The hyperfine ground state of a donor with 89 nuclei

A spin 1/2, S₁, has H = Σ A S₁·I (model values, MHz) with 1 × ³¹P (I = 1/2, A = 60), 4 × ²⁹Si (I = 1/2, A = 40), 6 × ²⁹Si (I = 1/2, A = 30), 6 × ²⁹Si (I = 1/2, A = 24), 12 × ²⁹Si (I = 1/2, A = 20), 12 × ²⁹Si (I = 1/2, A = 15), 24 × ²⁹Si (I = 1/2, A = 12) and 24 × ²⁹Si (I = 1/2, A = 5). Bound the lowest energy E₀.

Bounds are rounded outwards (lower ones down, upper ones up), term by term in the sums for δ. Errors come from the printed bounds.

E₀ is at least the sum of the minima of H's parts, and for spins a ≤ b a dot product lies between −a(b+1) and ab. Nucleus by nucleus, E₀ ≥ −60×(1/2)×(1/2 + 1) − 4×40×(1/2)×(1/2 + 1) − 6×30×(1/2)×(1/2 + 1) − 6×24×(1/2)×(1/2 + 1) − 12×20×(1/2)×(1/2 + 1) − 12×15×(1/2)×(1/2 + 1) − 24×12×(1/2)×(1/2 + 1) − 24×5×(1/2)×(1/2 + 1) = −1029.

Call the groups' total spins S₂ to S₉. A star of bonds has no sign problem, so by Perron–Frobenius the ground state has each at its largest size, K = 1/2 for S₂, 4×1/2 = 2 for S₃, 6×1/2 = 3 for S₄, 6×1/2 = 3 for S₅, 12×1/2 = 6 for S₆, 12×1/2 = 6 for S₇, 24×1/2 = 12 for S₈ and 24×1/2 = 12 for S₉. Lieb–Mattis gives its total spin, S = |1/2 + 2 + 3 + 3 + 6 + 6 + 12 + 12 − 1/2| = 44. The collinear state gives E₀ ≤ −(1/2)×(60×1/2 + 40×2 + 30×3 + 24×3 + 20×6 + 15×6 + 12×12 + 5×12) = −343, and group by group E₀ ≥ −60×(1/2)×(1/2 + 1) − 40×(1/2)×(2 + 1) − 30×(1/2)×(3 + 1) − 24×(1/2)×(3 + 1) − 20×(1/2)×(6 + 1) − 15×(1/2)×(6 + 1) − 12×(1/2)×(12 + 1) − 5×(1/2)×(12 + 1) = −446.

Slice the couplings into nested layers, each with one coupling to a sum of spins S(…):
  20 S₁·S₂ ≥ −20×(1/2)×(1/2 + 1) = −15
  10 S₁·S(2,3) ≥ −10×(1/2)×(5/2 + 1) = −17.5
  6 S₁·S(2,3,4) ≥ −6×(1/2)×(11/2 + 1) = −19.5
  4 S₁·S(2,3,4,5) ≥ −4×(1/2)×(17/2 + 1) = −19
  5 S₁·S(2…6) ≥ −5×(1/2)×(29/2 + 1) = −38.75
  3 S₁·S(2…7) ≥ −3×(1/2)×(41/2 + 1) = −32.25
  7 S₁·S(2…8) ≥ −7×(1/2)×(65/2 + 1) = −117.25
  5 S₁·S(2…9) ≥ −5×(1/2)×(89/2 + 1) = −113.75
So E₀ ≥ −373.

For spin 1/2 and A > 0 the ground state has every group up and the central spin down, mixed with single flip-flops. Its energy is −ΣAK/2 − δ, where the secular equation reads δ = Σ A²K/(2ΣAK + 2δ − A). Here 2ΣAK = 1372 and A²K = 60²×1/2 = 1800, 40²×2 = 3200, 30²×3 = 2700, 24²×3 = 1728, 20²×6 = 2400, 15²×6 = 1350, 12²×12 = 1728, 5²×12 = 300. The right side falls with δ, so upper and lower bounds alternate, starting from half the largest A:
  δ ≤ 30 gives δ ≥ 1800/1372 + 3200/1392 + 2700/1402 + 1728/1408 + 2400/1412 + 1350/1417 + 1728/1420 + 300/1427 ≥ 1.31 + 2.29 + 1.92 + 1.22 + 1.69 + 0.95 + 1.21 + 0.21 = 10.8
  δ ≥ 10.8 gives δ ≤ 1800/1333.6 + 3200/1353.6 + 2700/1363.6 + 1728/1369.6 + 2400/1373.6 + 1350/1378.6 + 1728/1381.6 + 300/1388.6 ≤ 1.35 + 2.37 + 1.99 + 1.27 + 1.75 + 0.98 + 1.26 + 0.22 = 11.19
  δ ≤ 11.19 gives δ ≥ 1800/1334.38 + 3200/1354.38 + 2700/1364.38 + 1728/1370.38 + 2400/1374.38 + 1350/1379.38 + 1728/1382.38 + 300/1389.38 ≥ 1.348 + 2.362 + 1.978 + 1.26 + 1.746 + 0.978 + 1.25 + 0.215 = 11.137
  δ ≥ 11.137 gives δ ≤ 1800/1334.274 + 3200/1354.274 + 2700/1364.274 + 1728/1370.274 + 2400/1374.274 + 1350/1379.274 + 1728/1382.274 + 300/1389.274 ≤ 1.35 + 2.363 + 1.98 + 1.262 + 1.747 + 0.979 + 1.251 + 0.216 = 11.148
So E₀ ≥ −(1372/4 + 11.148) = −354.148, and E₀ ≤ −354.137.

From above, couple spins of sizes a and b to c (a ⊗ b → c), step by step. In a coupled state Sᵢ acts as gᵢS(X) (projection theorem), with g = 1 at first. Joining X to Y adds the energy G times the product S(X)·S(Y), where G = Σ A gᵢgⱼ over the bonds between them:
  Align S(2…8) to 65/2: g = 1/65 for spin 1/2, 4/65 for spin 2, 6/65 for spin 3, 12/65 for spin 6 and 24/65 for spin 12.
  S₁ with S(2…8), 1/2 ⊗ 65/2 → 32: product (1056 − 0.75 − 1088.75)/2 = −16.75, G = 60×(1/65) + 40×(4/65) + 30×(6/65) + 24×(6/65) + 20×(12/65) + 15×(12/65) + 12×(24/65) = 1252/65, energy −20971/65; g scales by (0.75 − 16.75)/1056 = −1/66 and 67/66.
  S(1…8) with S₉, 32 ⊗ 12 → 44: product (1980 − 1056 − 156)/2 = 384, G = 5×(−1/66) = −5/66, energy −320/11.
So E₀ ≤ −20971/65 − 320/11 < −351.72, with S = 44.

Diagonalizing 9 states certifies −354.1432 ≤ E₀ ≤ −354.1431 MHz. Measured from the upper end, and relative to the 11.1431 that it gains below the collinear state, the errors are 6056% for nuclei, 824% for groups, 169% for layers, 0.044% for δ's lower bound on E₀ and 22% for the coupled state. At total Sᶻ = 44, ⟨Sᶻ⟩ ≈ −0.484 for S₁, 0.498 for S₂, 1.997 for S₃, 2.997 for S₄, 2.998 for S₅, 5.997 for S₆, 5.999 for S₇, 11.998 for S₈ and 12.000 for S₉.